Ground state of 13 particles with the inverse-cube repulsion 1/r³ on a cone

13 identical classical particles lie on the cone z = ρ, ρ ≤ 1 (ρ is the distance from the z axis). Each of the 78 pairs adds v = 1/r³, with r the straight-line distance. Enclose the lowest energy E₀ over all configurations.

Bounds, including the cost of any other n, are rounded outwards (lower ones down, upper ones up). Gaps come from the printed bounds, and shares of the gap are rounded so that they add up.

The tangent in r² at r = 1.47 gives v ≥ 0.78702 − 0.21853r² (rounded outwards). All points lie in a ball of squared radius 1, so Σ_pairs r² ≤ 169, and E₀ ≥ 24.4. A regular 13-gon at ρ = 1 has the distances 0.479, 0.929, 1.326, 1.646, 1.87, 1.985. Unrounded, they give v = 9.120, 1.245, 0.4287, 0.2243, 0.1529, 0.1278, so E₀ ≤ 146.9.

The best of 600 numerical descents (point group C3v), with its particles grouped by place on the meridian, and with distances and energies from the unrounded positions:
particles | ρ | z | azimuths φ (°) | nearest r | Σv within
1 | 0 | 0 | – | 0.71 | 0
3 | 0.502 | 0.502 | 21 141 261 | 0.71 | 4.556
9 | 1 | 1 | 0 41 81 120 161 201 240 281 321 | 0.676 | 35.318
Pairs between rows add 8.369 (1 with 2), 3.182 (1 with 3), 25.669 (2 with 3). The total, verified and rounded up, gives E₀ ≤ 77.094.

Let K(x, x′) = Σ_m K_m(s, s′) cos m(φ − φ′), s being the place on the meridian. If each K_m is a positive semidefinite form in a few functions of s, then Σ_ij K, with i = j included, is a sum of squares. Subtracting it and sharing the one-body terms among the pairs gives E₀ ≥ 78 min [v − 2K(x, x′) + W(x) + W(x′)] with W = −K(x, x)/12. With functions adapted to the trial configuration above, a semidefinite program picks K at sampled positions, and the minimum is then bounded rigorously on small cells that cover all positions. Its dual, the relaxed optimum, is a pair distribution that no configuration need have. The table gives its (uncertified) particle count and mean z in zones cut midway between the rows above. Gaps are relative to 13a|v′(a)| = 126, with a = 0.676 the median nearest distance.
functions for m = 0, 1, … | relaxed optimum | lower bound | gap | seconds
3 2 1 | 1.01 at ≈0, 0.01 at 0.51, 11.98 at 1 | 39.5 | 30% | 4.2
4 2 2 1 1 | 0.76 at ≈0, 2.15 at 0.48, 10.09 at 1 | 66.1 | 8.7% | 4.5
6 4 3 2 2 1 1 1 | 1 at ≈0, 3.09 at 0.51, 8.91 at 1 | 76.664 | 0.34% | 6.0
8 6 5 4 4 3 2 2 1 1 1 | 1 at ≈0, 3.1 at 0.51, 8.9 at 1 | 76.938 | 0.12% | 6.0
10 8 7 7 6 5 5 4 3 3 2 2 1 1 1 1 | 1 at ≈0, 3.03 at 0.5, 8.97 at 1 | 77.004 | 0.071% | 6.3

A harmonic costs nothing on a thin ring where its own sum vanishes. On the trial's largest row, the unrounded angles give Σ_ij cos m(φ − φ′) = 0, 0, 0.02, 0, 0, 0.07, 0, 0, 80.65, 0, 0, 0.33, 0, 0 for m = 1 to 14. Of the best kernel's gap of 0.090 (with shares from unrounded values), 44% is the trial's Σ_ij K, led by m = 3 (39%). Passing from sampled positions to whole cells loses 31%, and the rest is pairs above the minimum.

The number n of particles with z < 0.75 is 4 in the trial and 4.03 in the best kernel's relaxed optimum. Once n is fixed, pairs with two, one or no particles there can have separate minima. For n = 4 a new kernel gives 6 × 0.379393 + 36 × 1.056486 + 36 × 1.019923 ≥ 77.027. One more kernel is made for n = 0 to 3 together and one for n = 5 to 13 together (24 s in all), and each n takes the best bound from any kernel, the earlier ones included:
n | E, at least
0 to 1 | 94.295
2 | 88.937
3 | 81.708
4 | 77.027
5 | 78.920
6 | 82.881
7 to 13 | 87.022
Every ground state thus has n = 4, and any other n costs at least 1.8 more. In all, 77.027 ≤ E₀ ≤ 77.094, a gap of 0.053% against the tangent's 42%.